Moment hierarchy for a compass–Γ-type model on the dice lattice, K = (−1, −1, −1), Γ = 0.5

Spins 1/2 with Pauli matrices σ = (X, Y, Z) sit on the infinite dice lattice (the dual of the tiling 3.6.3.6). Its 2D cell has three sites (A, B1, B2), and B2(1,0) is B2 shifted by (1,0) cells. Each cell's six bonds form three symmetry classes:
class 1, K₁ = −1: x-bond A–B1; y-bond A–B2 (making three-site paths)
class 2, K₂ = −1: x-bond A–B2(1,0); y-bond A–B1(1,0) (making three-site paths)
class 3, K₃ = −1: x-bond A–B2(1,−1); y-bond A–B1(0,1) (making three-site paths)
H = Σ K σᵞᵢσᵞⱼ + Γ Σ (σᵅᵢσᵝⱼ + σᵝᵢσᵅⱼ) counts each bond once, with Γ = 0.5. Here γ is the bond's own axis, and α and β are the other two. Bound the ground-state energy per site, e.

Bounds and proved ranges are rounded outwards (lower ends down, upper ends up). Gaps and percentages come from the printed numbers.

Let k₁, k₂, k₃ be the means of ⟨σᵞσᵞ⟩ over each class and g₁, g₂, g₃ those of ⟨σᵅσᵝ + σᵝσᵅ⟩ over each class. Then e = −(2/3)k₁ − (2/3)k₂ − (2/3)k₃ + (1/3)g₁ + (1/3)g₂ + (1/3)g₃. A symmetry that permutes the bonds' axes permutes X, Y and Z with them, by a rotation that includes time reversal if the permutation is odd. One bond is diagonal in Bell states, with levels 1, 1, −2, 0. Term by term, e ≥ −2 × 2 = −4.0000.

Any state bounds e from above. These repeat a unit along the given cell vectors, perhaps with commuting or disjoint gates on top, so that interval arithmetic can evaluate them on the infinite lattice.
optimized unit | repeated by | e ≤
three unentangled spins | (1,0) (0,1) | −1.3798
three spins with 6 commuting gates exp(−iθSᶻSᶻ), one a bond, in local axes | (1,0) (0,1) | −1.6149
one 15-site cluster | (2,−3) (1,1) | −1.6066
one 15-site cluster joined by three 4-site and one 3-site gate | (2,1) (1,−2) | −1.6795

The matrix ⟨P†Q⟩ over any list of operators is positive semidefinite in every state. A ground state averaged over symmetries keeps its energy, so entries can be equated under translations and 2 point operations, and many vanish or coincide by spin symmetries and time reversal. Optimizing over the remaining entries, or moments, is a semidefinite program, whose dual certificate is verified in interval arithmetic. Lists are centred on A and B1, with 1 included, and reach is the sum of an operator's sites' distances from the centre, in bonds. For example, with A, B1, B2, B2(1,0) as sites 0 to 3, the matrix's real part includes
P \ Q | X₀ | X₁ | X₃ | iZ₀Z₁ | iZ₀Z₃
X₀ | 1 | k₁ | k₂ | ⟨Y₀Z₁⟩ | ⟨Y₀Z₃⟩
X₁ | k₁ | 1 | ⟨X₁X₃⟩ | ⟨Z₀Y₁⟩ | 0
X₃ | k₂ | ⟨X₁X₃⟩ | 1 | 0 | ⟨Z₀Y₃⟩
iZ₀Z₁ | ⟨Y₀Z₁⟩ | ⟨Z₀Y₁⟩ | 0 | 1 | ⟨Z₁Z₃⟩
iZ₀Z₃ | ⟨Y₀Z₃⟩ | 0 | ⟨Z₀Y₃⟩ | ⟨Z₁Z₃⟩ | 1

rung | operators added (how many at each centre) | moments | e ≥ | relative gap to −1.6795 | seconds
1 | X, Y, Z to reach 1 (21+12); H's own bond strings to reach 1 (18+9) | 98 | −2.0235 | 20% | <0.1
2 | X, Y, Z to reach 4 (129+147) | 1118 | −2.0195 | 20% | 1
3 | other Pauli strings on bonds to reach 1 (36+18) | 1118 | −1.7576 | 4.7% | 1
4 | X, Y, Z to reach 7 (399+363); H's own bond strings to reach 3 (54+54) | 4782 | −1.7528 | 4.4% | 60

Starting from rung 3's −1.7576, each group of operators is either dropped or extended by one shell, and the extensions' gains were used to choose rung 4:
operators | e ≥ if dropped | next reach (how many) | moments | e ≥ if extended
X, Y, Z | −1.8563 | 5 (219+192) | 1702 | −1.7554
H's own bond strings | −1.7593 | 3 (54+54) | 2667 | −1.7575
other Pauli strings on bonds | −2.0195 | not run | – | –
Dropping other Pauli strings on bonds costs most, 0.2619 or 335% of that rung's gap. Of the extensions that were run, that of X, Y, Z gains most, 0.0022 or 2.8% of that rung's gap.

Rung 4 raises the −4.0000 found by hand to −1.7528, with a separate certificate that isn't printed. So −1.7528 ≤ e ≤ −1.6795, which is 0.2997 to 0.3730 below the unentangled state's −1.3798. Diagonalizing 12 sites with periods (2,0) (1,−2) gives an uncertified −1.6998. Minimizing and maximizing a mean under rung 3 and e ≤ −1.6795 bounds it too.
symmetry-averaged mean | rung 4, uncertified | best trial state | proved range
k₁ | 0.455 | 0.415 | 0.228 to 0.611
k₂ | 0.488 | 0.467 | 0.268 to 0.639
k₃ | 0.488 | 0.483 | not run
g₁ | −0.810 | −0.770 | not run
g₂ | −0.796 | −0.751 | not run
g₃ | −0.791 | −0.786 | −1.103 to −0.350

At other values of Γ, rung 3 and a state with commuting gates, its repeating unit and angles chosen afresh for each row, give these bounds, beside some of the rung's uncertified means:
Γ | e ≥ | e ≤ | relative gap | g₁ | g₂ | g₃
−0.1 | −1.2390 | −1.1351 | 9.2% | 0.27 | 0.29 | 0.26
0.1 | −1.2390 | −1.1351 | 9.2% | −0.27 | −0.29 | −0.26
0.3 | −1.4533 | −1.3236 | 9.8% | −0.71 | −0.71 | −0.69
0.7 | −2.0866 | −1.9237 | 8.5% | −0.85 | −0.84 | −0.83
0.9 | −2.4270 | −2.2396 | 8.4% | −0.86 | −0.86 | −0.86
1.3 | −3.1240 | −2.8817 | 8.4% | −0.87 | −0.88 | −0.88